Rabi model: lowest level of a sector

A doublet (σz = ±1, σ₊ = σ₋† = |↑⟩⟨↓|) couples to an untruncated oscillator a. In units of a's quantum,
H = a†a + 2.5σz + 0.4(a + a†)(σ₊ + σ₋).
Enclose the lowest energy E among the states that H connects to |0,↓⟩ (no quanta).

Bounds are rounded outwards (lower ones down, upper ones up). Gaps, misses and percentage errors come from the printed numbers.

aσ₊ annihilates |0,↓⟩, and a†σ₊ and a†σ₋ alternately generate |0,↓⟩, |1,↑⟩, |2,↓⟩, |3,↑⟩, |4,↓⟩, …. In this chain d(n) = ⟨n|H|n⟩ and β(n) = ⟨n−1|H|n⟩², counting sites from 0.
|2j,↓⟩: d(2j) = 2j − 2.5, β(2j) = 0.16(2j).
|2j+1,↑⟩: d(2j+1) = (2j+1) + 2.5 = 2j + 3.5, β(2j+1) = 0.16(2j+1).
Thus d = −2.5, 3.5, −0.5, 5.5, 1.5, 7.5, 3.5, 9.5, … and β = 0, 0.16, 0.32, 0.48, 0.64, 0.8, 0.96, 1.12, ….

For any weight q > 0, a link can lower the energy by at most qψ(n)² + (β/q)ψ(n−1)², by a completed square. So H ≥ diag R, with R(n) = d(n) − q(n) − β(n+1)/q(n+1) and q(0) = 0. The weights q(2j) = 2j and q(2j+1) = 2j+1 give
R(2j) = 2j − 2.5 − 2j − 0.16 = −2.66,
R(2j+1) = 2j + 3.5 − (2j+1) − 0.16 = 2.34.
So R = −2.66, 2.34, −2.66, 2.34, −2.66, … and E ≥ R(0) = −2.66.

Now keep sites 0 to 3 exact. For the tail, q(2j) = 0.8(2j) and q(2j+1) = 0.8(2j+1) give
R(2j) = 2j − 2.5 − 0.8(2j) − 0.2 = 0.4j − 2.7,
R(2j+1) = 2j + 3.5 − 0.8(2j+1) − 0.2 = 0.4j + 2.5.
Beyond site 3, R(n) ≥ R(4) = −1.9 ≥ x = −2.5274, so there the pivots of H − x, eliminated inwards by p(n) = d(n) − x − β(n+1)/p(n+1), are at least q(n). From q(4) = 3.2, rounding down:
p(3): 8.0274 − 0.64/3.2 → 7.8274
p(2): 2.0274 − 0.48/7.8274 → 1.966
p(1): 6.0274 − 0.32/1.966 → 5.8646
p(0): 0.0274 − 0.16/5.8646 → 0.0001
All are positive, so E ≥ −2.5274. The state ψ = (100, −7, 2) has Σψ² = 10053 and Σdψ² = −25000 + 171.5 − 2 = −24830.5, and the links subtract 2(700√0.16 + 14√0.32) ≥ 575.8, so ⟨H⟩ ≤ (−24830.5 − 575.8)/10053 ≤ −2.5272.

The coupling lowers the level by S = d(0) − E ≈ 0.0273. Each row is a separate certificate, whose pivots keep more digits than the worked ones.
last site kept | lower (pivots) | upper (chain cut there) | gap/S | time
1 | −2.52746 | −2.52654 | 0.034 | 3 ms
2 | −2.527341 | −2.527259 | 0.0030 | 3 ms
3 | −2.52728275 | −2.52728216 | 2.2e-5 | 4 ms
4 | −2.527282649 | −2.527282623 | 9.5e-7 | 3 ms

The bound −2.66 misses by 486% of S, of which 17% is ⟨R⟩ − R(0) and 83% the dropped squares. Uncertified, ⟨a†a⟩ ≈ 0.00540 and ⟨σz⟩ ≈ −0.991.

Second-order perturbation theory about site 0 gives −2.5 − 0.16/6 ≈ −2.52666667, which is too high by 2.3% of S. Fourth order adds (0.16/6²)(0.16/6 − 0.32/2) ≈ −0.00059259, and the sum, −2.52725926, is too high by 0.086% of S. Without the odd links (rotating-wave approximation) the lowest level is the unpaired |0,↓⟩, at −2.5, which is too high by 100% of S.

With the couplings scaled by λ, new round weights, and the miss and S taken from each row's upper bound:
λ | bound from the least R | E | its miss/S
0.25 | −2.51000 | [−2.50167, −2.50166] | 502%
0.5 | −2.54000 | [−2.50671, −2.50670] | 497%
1.5 | −2.8600 | [−2.5633, −2.5632] | 470%
2 | −3.140 | [−2.618, −2.617] | 447%
3 | −3.940 | [−2.815, −2.814] | 359%